N-representability conditions along a potential curve: starting from 4 electrons in 6 orbitals of MgN⁺ at 1.95 Å

We compare three geometries.
A. MgN⁺, with its nuclei 1.95 Å apart along z.
B. MgN⁺, with its nuclei 2.60 Å apart along z.
C. MgN⁺, with its nuclei 3.55 Å apart along z.

We keep 4 electrons in 6 localized RHF/cc-pVTZ orbitals, and freeze the other 14. Filled in the mean field: 1 = px(N), 2 = σ(Mg–N). Empty: 3 = sp(Mg), 4 = px(Mg), 5 = σ*(Mg–N), 6 = py(N). At C, 3 = pz(Mg).

H = Σ h_pq E_pq + ½ Σ (pq|rs)(E_pq E_rs − δ_qr E_ps), where E_pq = a_p†a_q + b_p†b_q, and a and b annihilate up and down electrons. Our bounds are for this finite model, defined by these rounded integrals, with h_pq = h_qp, (pq|rs) = (qp|rs) = (rs|pq) and all others zero. Repulsion integrals under 5 were replaced by their mean field. All energies are in millihartree. H leaves out the nuclear repulsion and the frozen electrons' energy, which change with the geometry, so only the gaps can be compared between geometries. Each integral is given at A/B/C.
h11 = −2227/−2127/−2042, h22 = −2541/−1892/−1483, h33 = −972/−900/−816, h44 = −1084/−928/−798, h55 = −1484/−1576/−1608, h66 = −2324/−2179/−2064, h14 = 234/109/30, h23 = 96/100/84, h25 = 399/468/499, h35 = −60/17/29
(11|11) = 611/662/698, (11|22) = 544/447/355, (11|33) = 186/169/142, (11|44) = 243/184/138, (11|55) = 366/408/443, (11|66) = 604/627/643, (22|22) = 661/437/308, (22|33) = 213/212/209, (22|44) = 262/224/206, (22|55) = 412/385/332, (22|66) = 577/460/359, (33|33) = 301/285/270, (33|44) = 231/230/229, (33|55) = 209/208/190, (33|66) = 185/169/142, (44|44) = 253/254/255, (44|55) = 246/226/191, (44|66) = 235/180/137, (55|55) = 319/361/386, (55|66) = 380/422/451, (66|66) = 742/733/729
(12|12) = 61/25/15, (14|14) = 33/10/0, (15|15) = 18/18/21, (16|16) = 33/35/36, (23|23) = 9/21/33, (24|24) = 10/19/27, (25|25) = 94/133/154, (26|26) = 56/24/15, (34|34) = 22/19/17, (35|35) = 8/15/17, (45|45) = 38/32/24, (56|56) = 15/18/22
(11|14) = −99/−60/−20, (11|23) = −29/−32/−30, (11|25) = −133/−189/−224, (11|35) = −16/−32/−26, (22|14) = −67/−24/−5, (22|23) = −38/−36/−25, (22|25) = −146/−108/−68, (22|35) = −13/−29/−19, (33|14) = 7/0/0, (33|23) = 15/20/21, (33|25) = 14/31/50, (33|35) = 22/22/15, (44|14) = 0/7/0, (44|23) = 0/0/5, (44|25) = 5/35/57, (44|35) = 12/7/0, (55|14) = −27/−23/−9, (55|23) = −16/−22/−23, (55|25) = −53/−90/−125, (55|35) = 0/−20/−21, (66|14) = −104/−57/−18, (66|23) = −29/−32/−29, (66|25) = −159/−204/−230, (66|35) = −16/−33/−26
(12|15) = −13/−17/−17, (12|45) = 24/10/0, (14|25) = 44/29/9, (15|24) = 11/5/0, (15|45) = 9/0/0, (16|46) = −9/−5/0, (23|25) = 7/6/8, (23|35) = 6/15/23, (24|34) = 8/7/7, (24|45) = 14/24/26, (25|35) = 7/13/9, (26|56) = −23/−19/−18, (34|45) = 15/10/6

We want one set of conditions that bounds the energy E of the lowest singlet well at all three geometries. Which are needed where? The variational 2-RDM (two-electron reduced density matrix) lower bound, or bootstrap, is a semidefinite program. Its unknowns are the one- and two-body moments (expectation values), and it minimizes ⟨H⟩ under conditions that the true state meets. The moments that it finds, the minimizer, need not be those of any state. They can be taken real, and averaged over spin rotations and the changes of orbitals' signs that leave H unchanged. We start with the sum rules ⟨N⟩ = 4, ⟨E_pq N⟩ = 4⟨E_pq⟩ and ⟨S²⟩ = 0, and with ⟨O†O⟩ ≥ 0 for every O that removes two electrons (the P condition), adds two (Q) or moves one (G). At each step we try further conditions, going on to larger ones, up to a limit, if none gains much. We shortlist them by their results, and from that list keep the cheapest that lowers the largest gap at least nine tenths as much as the best.

For orbital 1, say, α1 = a1†a1, β1 = b1†b1, α1′ = 1 − α1, n1 = E11, m1 = 2 − n1, q1 = n1 − 1, S1 is its spin, and z1, s1 and d1 project on zero, single and double occupation. Numbers are computed in floating point unless they are called proved. Proved bounds are rounded outwards. Unproved energies and gains can be off by 1 in their last digit, as we round them so that they add up. Working uses the printed numbers, an expectation value given without working uses the unrounded moments, and a 0 may be a small number rounded.

The upper bounds come from trial states. Their main configurations are given as the number of electrons in each orbital, with their weights rounded down.
At A, the lowest singlet eigenvector is at −6239.567, with 220000 88.5%, 020002 9.2%, 110110 0.65%, 200020 0.59%, 200002 0.16%, 020200 0.15%.
At B, the lowest singlet eigenvector is at −5274.450, with 220000 57.0%, 020002 31.5%, 200020 5.3%, 000022 3.0%, 201010 0.56%, 010012 0.47%.
At C, the lowest singlet eigenvector is at −4791.874, with 220000 36.9%, 020002 29.5%, 200020 15.7%, 000022 11.9%, 201010 1.9%, 001012 1.4%.

Step 1. P, Q and G leave gaps of 1.875, 1.598 and 2.827.

We look at A. We show a few of the moments, rounded, in units of 10⁻⁴. We mostly pick ones that differ a lot from the trial state's, or that a test below depends on.
moment | meaning | trial state | minimizer
z2 | σ(Mg–N) empty | 95 | 135
n4n6 | electrons in px(Mg) times electrons in py(N) | 2 | 86
S1·S6 | spin correlation of px(N) and py(N) | 0 | −40
S2·S5 | spin correlation of σ(Mg–N) and σ*(Mg–N) | −59 | −47
S4·S6 | spin correlation of px(Mg) and py(N) | 0 | −33
E52² | a pair from σ(Mg–N) to σ*(Mg–N) | −1628 | −1739
E62² | a pair from σ(Mg–N) to py(N) | −792 | −1221
Against the trial state, the minimizer changes the terms of H that move no electrons by +2.14. Among the others, it saves most on moving a pair from σ(Mg–N) to py(N) (−2.40), then a pair from σ(Mg–N) to σ*(Mg–N) (−1.05), then two electrons from px(N) and σ(Mg–N) to px(Mg) and σ*(Mg–N) (−1.01).

To find the numbered tests, we scan thousands of simple inequalities at the minimizer, and pick a few that it breaks, favouring short ones with a large estimated gain.

(1) An odd number of electrons in σ*(Mg–N) leaves a net spin. With Y = n5 − 1 and T = 2 S2 + S5, Y + 2Tz is odd, so its square is at least 1, and averaging over rotations gives 3Y² + 4T² ≥ 3.
⟨Y²⟩ = ⟨1 − n5 + 2 d5⟩ = 10000 − 281 + 2(85) = 9889
⟨T²⟩ = ⟨3 s2 + ¾ s5 + 4 S2·S5⟩ = 3(44) + ¾(110) + 4(−47) = 26.5
⟨3Y² + 4T² − 3⟩ = 3(9889) + 4(26.5) − 30000 = −227, which is impossible. The trial state gives 125. Mixing in 227/352 ≈ 64% of the trial state would repair it, so alone it can close at most that much of the gap.

We look at B.
moment | meaning | trial state | minimizer
z2 | σ(Mg–N) empty | 947 | 983
m2n6 | holes in σ(Mg–N) times electrons in py(N) | 1564 | 334
S1·S6 | spin correlation of px(N) and py(N) | 0 | −842
E52 | an electron from σ(Mg–N) to σ*(Mg–N) | 517 | 498
E62E56 | electrons from σ(Mg–N) to py(N) and from py(N) to σ*(Mg–N) | −340 | 98
Against the trial state, the minimizer changes the terms of H that move no electrons by +0.03. Among the others, it saves most on moving an electron from σ(Mg–N) to σ*(Mg–N) (−3.18), then two electrons from px(N) and σ(Mg–N) to px(Mg) and σ*(Mg–N) (−2.16), then a pair from σ(Mg–N) to py(N) (−1.88).

Erdahl's T2 condition is ⟨O†O + OO†⟩ ≥ 0 for any sum O of products of a creator followed by two annihilators. The three-body terms cancel.
(2) This tests the amplitude for moving an electron from σ(Mg–N) to σ*(Mg–N) with the T2 operators u = b2†a2a5, v = b3†a3a5 and w = b6†a2a6, writing (u,v) for ⟨u†v + vu†⟩.
(u,u) = ⟨α2β2′α5 + α2′β2α5′⟩ = ⟨½ m2 − z2 + ⅔ S2·S5⟩ = ½(2151) − 983 + ⅔(−95) ≈ 29.2
(v,v) = ⟨α3β3′α5 + α3′β3α5′⟩ = ⟨½ n3 − d3 + ⅔ S3·S5⟩ = ½(228) − 13 + ⅔(−70) ≈ 54
(w,w) = ⟨α2α6β6′ + α2′α6′β6⟩ = ⟨½ n6 − d6 + ⅔ S2·S6⟩ = ½(7278) − 3019 + ⅔(30) = 640
(u,v) = ⟨−a2†b3†b2a3⟩ = ⟨⅔ S2·S3⟩ = ⅔(−66) = −44
(u,w) = ⟨−a5†b6†b2a6⟩ = ⟨−⅙ E52n6 − ⅓ E62E56⟩ = −⅙(891) − ⅓(98) ≈ −181
(v,w) = 0
For O = 5u + 3v + w, (O,O) = 25(29.2) + 9(54) + 640 + 30(−44) + 10(−181) + 6(0) = −1274, which is impossible. The trial state gives 236.

We look at C.
moment | meaning | trial state | minimizer
s6 | py(N) singly occupied | 0 | 1864
n5q6 | electrons in σ*(Mg–N) times excess electrons in py(N) | −837 | −6081
S1·S5 | spin correlation of px(N) and σ*(Mg–N) | 0 | −219
E52 | an electron from σ(Mg–N) to σ*(Mg–N) | −613 | −1283
E62E56 | electrons from σ(Mg–N) to py(N) and from py(N) to σ*(Mg–N) | 255 | 3879
Against the trial state, the minimizer changes the terms of H that move no electrons by +33.88. Among the others, it saves most on moving an electron from σ(Mg–N) to σ*(Mg–N) (−79.79).

(3) This tests the amplitude for moving an electron from σ(Mg–N) to σ*(Mg–N) with the T2 operators u = b2†a2a5, v = b5†a2a5 and w = b6†a2a6.
(u,u) = ⟨α2β2′α5 + α2′β2α5′⟩ = ⟨½ m2 − z2 + ⅔ S2·S5⟩ = 388
(v,v) = ⟨α2α5β5′ + α2′α5′β5⟩ = ⟨½ n5 − d5 + ⅔ S2·S5⟩ = 587
(w,w) = ⟨α2α6β6′ + α2′α6′β6⟩ = ⟨½ s6 + ⅔ S2·S6⟩ = 442
(u,v) = ⟨b5†b2α2′ − b5†b2α5⟩ = ⟨−½ E52n5 + ½ E52m2⟩ = 1052
(u,w) = ⟨−a5†b6†b2a6⟩ = ⟨−⅙ E52 − ⅙ E52q6 − ⅓ E62E56⟩ = −1153
(v,w) = ⟨−a5†b6†b5a6⟩ = ⟨⅔ S5·S6⟩ = −267
For O = 2u − v + w, (O,O) = 4(388) + 587 + 442 − 4(1052) + 4(−1153) − 2(−267) = −5705, which is impossible. The trial state gives 805.

(4) W = S1·S5 − S1·S2 vanishes unless px(N) has an unpaired electron. If only orbital 5 has one too, W ≥ −¾, and if only 2 has, W ≥ −¼. If both have, W is 0 in the quartet and ±½√3 in the doublets. So, rounding down, W ≥ −⅞ s1.
⟨⅞ s1 + S1·S5 − S1·S2⟩ = ⅞(145) + (−219) − 124 ≈ −216, which is impossible. The trial state gives 3.7.

T1 is like T2, but for products of three annihilators. Braces limit O to some orbitals. Three sets in braces give the orbitals for each of O's three factors. Doublet or quartet limits O to that spin. We can ask that a few orbitals have a positive reduced density matrix, with only the electron numbers and spins that the other orbitals can complete. Its higher moments are new unknowns, shared with any other condition on those orbitals.
A condition's cost is its number of Lagrange multipliers: one for an equation or inequality, and r(r + 1)/2 for each spin block with r rows, which makes 2034 for P, Q and G. Its gain is the rise in the bound when we add it and solve again.
To search for good orbitals for a type of condition, we estimate the gains of many choices at one geometry, solve with up to three of the most promising, and list the best at that geometry. Other candidates may just take the orbitals of a numbered test. In all we solve with 19 conditions, and list 13.
condition | cost | gain at A | gain at B | gain at C | largest gap
(1) alone | 1 | 0.168 | 0.000 | 0.000 | 2.827
(4) alone | 1 | 0.000 | 0.000 | 0.016 | 2.811
(2) with any coefficients | 6 | 0.282 | 0.108 | 0.409 | 2.418
T1 on {1}{6}{2,5} | 13 | 0.067 | 0.108 | 0.715 | 2.112
density matrix of {2,5} | 15 | 0.181 | 0.000 | 0.245 | 2.582
doublet T1 on {6}{1,4}{2,5} | 36 | 0.579 | 0.178 | 0.716 | 2.111
density matrix of {2,5,6} | 91 | 0.929 | 0.370 | 1.109 | 1.718
density matrix of {1,2,5} | 91 | 0.729 | 0.424 | 0.949 | 1.878
T2 on {2,6}†{5}{2,3,6} | 99 | 0.592 | 0.037 | 0.002 | 2.825
(3) for every choice of orbitals | 120 | 0.026 | 0.000 | 0.581 | 2.246
doublet T1 on {1,2}{1,5,6}{2,5,6} | 171 | 0.332 | 0.135 | 1.076 | 1.751
T2 on {2,5,6}†{2}{3,5,6} | 216 | 0.329 | 0.155 | 0.671 | 2.156
T1 on {1,2,5,6} | 220 | 0.343 | 0.139 | 1.076 | 1.751
We keep the density matrix of {2,5,6}, and the gaps become 0.946, 1.228 and 1.718.

Step 2. The largest gap is at C.
moment | meaning | trial state | minimizer
s6 | py(N) singly occupied | 0 | 2810
S2·S6 | spin correlation of σ(Mg–N) and py(N) | 0 | −871
E52 | an electron from σ(Mg–N) to σ*(Mg–N) | −613 | −1045
E52q1 | an electron from σ(Mg–N) to σ*(Mg–N), times excess electrons in px(N) | −101 | 1751
E62E56 | electrons from σ(Mg–N) to py(N) and from py(N) to σ*(Mg–N) | 255 | 2459

(5) This tests the amplitude for moving an electron from σ(Mg–N) to σ*(Mg–N) with the T1 operators u = a1b2a6, v = a1b5a6 and w = a1a5b6.
(u,u) = ⟨α1β2α6 + α1′β2′α6′⟩ = ⟨¼ + ¼ q1 + ¼ q6 − ¼ q1m2 + ¼ q1q6 − ¼ m2q6 − ⅓ S1·S2 + ⅓ S1·S6 − ⅓ S2·S6⟩ = 668
(v,v) = ⟨α1β5α6 + α1′β5′α6′⟩ = ⟨¼ − ¼ q1 − ¼ q6 + ¼ q1n5 + ¼ q1q6 + ¼ n5q6 − ⅓ S1·S5 + ⅓ S1·S6 − ⅓ S5·S6⟩ = 704
(w,w) = ⟨α1α5β6 + α1′α5′β6′⟩ = ⟨¼ − ¼ q1 − ¼ q6 + ¼ q1n5 + ¼ q1q6 + ¼ n5q6 + ⅓ S1·S5 − ⅓ S1·S6 − ⅓ S5·S6⟩ = 785
(u,v) = ⟨−b5†b2 + b5†b2α1 + b5†b2α6⟩ = ⟨⅙ E52 + ⅓ E52q1 + ⅓ E52q6 + ⅙ E12E51 + ⅙ E62E56⟩ = 741
(u,w) = ⟨−a5†b6†b2a6⟩ = ⟨−⅙ E52 − ⅙ E52q6 − ⅓ E62E56⟩ = −635
(v,w) = ⟨−a5†b6†b5a6⟩ = ⟨⅔ S5·S6⟩ = −519
For O = 3u − 2v + w, (O,O) = 9(668) + 4(704) + 785 − 12(741) + 6(−635) − 4(−519) = −1013, which is impossible. The trial state gives 5.1.

We solve with 10 conditions, and list 7.
condition | cost | gain at A | gain at B | gain at C | largest gap
(5) alone | 1 | 0.000 | 0.004 | 0.017 | 1.701
T1 on {1}{6}{2,5} | 13 | 0.000 | 0.034 | 0.035 | 1.683
T2 on {2,3,5}†{1}{6} | 27 | 0.000 | 0.014 | 0.037 | 1.681
T1 on {2,3,5} | 37 | 0.000 | 0.000 | 0.592 | 1.228
quartet T2 on {2,3,5} | 45 | 0.085 | 0.028 | 0.027 | 1.691
doublet T1 on {2,3,5}{2,3,5}{2,4,5} | 153 | 0.000 | 0.000 | 0.661 | 1.228
density matrices of {1,2,5} and {2,3,5} | 182 | 0.272 | 0.171 | 0.941 | 1.057
We keep the density matrices of {1,2,5} and {2,3,5}, and the gaps become 0.674, 1.057 and 0.777.

Step 3. The largest gap is at B.
moment | meaning | trial state | minimizer
d6 | py(N) doubly occupied | 3590 | 3339
S1·S6 | spin correlation of px(N) and py(N) | 0 | −244
S4·S6 | spin correlation of px(Mg) and py(N) | 0 | −40
E62² | a pair from σ(Mg–N) to py(N) | −151 | −622
E41E52 | electrons from px(N) to px(Mg) and from σ(Mg–N) to σ*(Mg–N) | −896 | −1204

(6) This tests the amplitude for moving a pair from σ(Mg–N) to py(N) with the T1 operators u = a1a6b6 and v = a1a2b2.
(u,u) = ⟨α1α6β6 + α1′α6′β6′⟩ = ⟨½ m1 + d6 − ½ m1n6⟩ = ½(7230) + 3339 − ½(13915) = −3.5, which is already impossible
(v,v) = ⟨α1α2β2 + α1′α2′β2′⟩ = ⟨1 − ½ m1 − m2 + z2 + ½ m1m2⟩ = 10000 − ½(7230) − 2118 + 956 + ½(1300) = 5873
(u,v) = ⟨a6†b6†b2a2⟩ = ⟨½ E62²⟩ = ½(−622) = −311
For O = 19u + v, (O,O) = 361(−3.5) + 5873 + 38(−311) = −7208.5, which is impossible. The trial state gives 13379.

(7) An odd number of electrons in px(Mg) and py(N) leaves a net spin. With Y = n4 + n6 − 1 and T = 2 S1 + S4 + S6, Y + 2Tz is odd, so 3Y² + 4T² ≥ 3.
⟨Y²⟩ = ⟨1 − n4 − n6 + 2 d4 + 2 d6 + 2 n4n6⟩ = 10000 − 101 − 7121 + 2(4) + 2(3339) + 2(75) = 9614
⟨T²⟩ = ⟨3 s1 + ¾ s4 + ¾ s6 + 4 S1·S4 + 4 S1·S6 + 2 S4·S6⟩ = 3(307) + ¾(93) + ¾(443) + 4(−22) + 4(−244) + 2(−40) = 179
⟨3Y² + 4T² − 3⟩ = 3(9614) + 4(179) − 30000 = −442, which is impossible. The trial state gives 89. So alone it can close at most 442/531 ≈ 83% of the gap.

T2′ extends T2 by letting each of its two squares add its own single annihilators, on any of the same orbitals, to O.
We solve with 31 conditions, and list 12. From a long list like this one we also drop some at random, but never the best of all at that geometry.
condition | cost | gain at A | gain at B | gain at C | largest gap
(7) alone | 1 | 0.000 | 0.009 | 0.000 | 1.048
T1 on {1,2,6} | 37 | 0.000 | 0.011 | 0.000 | 1.046
quartet T2 on {1,4,6} | 45 | 0.002 | 0.012 | 0.006 | 1.045
T1 on {1}{1,2,6}{2,4,6} | 72 | 0.000 | 0.014 | 0.000 | 1.043
density matrices of {1,4,5} and {1,4,6} | 182 | 0.021 | 0.030 | 0.026 | 1.027
T1 on {1,2}{2,4}{1,2,3,5} | 238 | 0.010 | 0.005 | 0.000 | 1.052
density matrix of {1,2,4,6} | 507 | 0.311 | 0.184 | 0.059 | 0.873
T2′ on {1,4,6} | 606 | 0.002 | 0.012 | 0.006 | 1.045
T2 on {1,2,4,6}†{1,6}{1,5,6} | 606 | 0.000 | 0.080 | 0.000 | 0.977
density matrices of {1,2,4,6} and {2,3,5,6} | 1014 | 0.359 | 0.321 | 0.206 | 0.736
quartet T2 on {1,2,4,5,6} | 1275 | 0.205 | 0.155 | 0.026 | 0.902
all of T1 | 2695 | 0.255 | 0.224 | 0.269 | 0.833
We keep the density matrices of {1,2,4,6} and {2,3,5,6}, and the gaps become 0.315, 0.736 and 0.571.

Step 4. The largest gap is at B.
moment | meaning | trial state | minimizer
d6 | py(N) doubly occupied | 3590 | 3464
S1·S6 | spin correlation of px(N) and py(N) | 0 | −111
S4·S6 | spin correlation of px(Mg) and py(N) | 0 | −34
E52 | an electron from σ(Mg–N) to σ*(Mg–N) | 517 | 504
E41E52 | electrons from px(N) to px(Mg) and from σ(Mg–N) to σ*(Mg–N) | −896 | −1136

We solve with 13 conditions, and list 8.
condition | cost | gain at A | gain at B | gain at C | largest gap
density matrices of {1,2,3}, {1,3,4}, {1,3,5} and {1,3,6} | 364 | 0.000 | 0.011 | 0.000 | 0.725
density matrix of {1,2,4,5} | 507 | 0.230 | 0.281 | 0.104 | 0.467
T1 on {1,2,3,5,6} | 875 | 0.000 | 0.003 | 0.042 | 0.733
doublet T1 | 2485 | 0.115 | 0.090 | 0.180 | 0.646
all of T1 | 2695 | 0.115 | 0.090 | 0.180 | 0.646
T2 on {1,2,4}†{1,2,4,5,6}{1,2,4,5,6} | 3315 | 0.101 | 0.070 | 0.005 | 0.666
T2 on {2,3,4,5,6}†{1,2,5,6}{1,2,5,6} | 3705 | 0.008 | 0.056 | 0.028 | 0.680
T2 on {2,4,5,6}†{1,2,4,5,6}{1,2,4,5,6} | 5870 | 0.073 | 0.104 | 0.027 | 0.632
We keep the density matrix of {1,2,4,5}, and the gaps become 0.085, 0.455 and 0.467.

In one more step we find no promising test that differs much from the earlier ones. We solve with 3 conditions, but the one that we would keep lowers the largest gap by only 8%. We stop without it.

The non-parallelity error, the largest gap less the smallest, has gone from 1.229 to 0.382. For comparison, P, Q and G would leave 0.576, 1.006 and 0.792 with all of T1 at a cost of 2695, or 0.012, 0.177 and 0.298 with all of T2′ at a cost of 30201.

For the conditions that we kept, the Lagrange multipliers write H as a constant plus terms with nonnegative expectation values (a sum-of-squares certificate, too long to print). Rounding them and the trial states, checking in exact arithmetic and rounding the result outwards proves −6239.652 ≤ E(A) ≤ −6239.566, −5274.906 ≤ E(B) ≤ −5274.450 and −4792.342 ≤ E(C) ≤ −4791.873.
Evaluating the certificate in the trial state shows where the remaining gap at C is, rounded so as to add up: 0.025 in P, 0.134 in G, 0.031 in the density matrix of {2,5,6}, 0.012 in the density matrices of {1,2,5} and {2,3,5}, 0.106 in the density matrices of {1,2,4,6} and {2,3,5,6} and 0.159 in the density matrix of {1,2,4,5}. The other condition has under 0.001.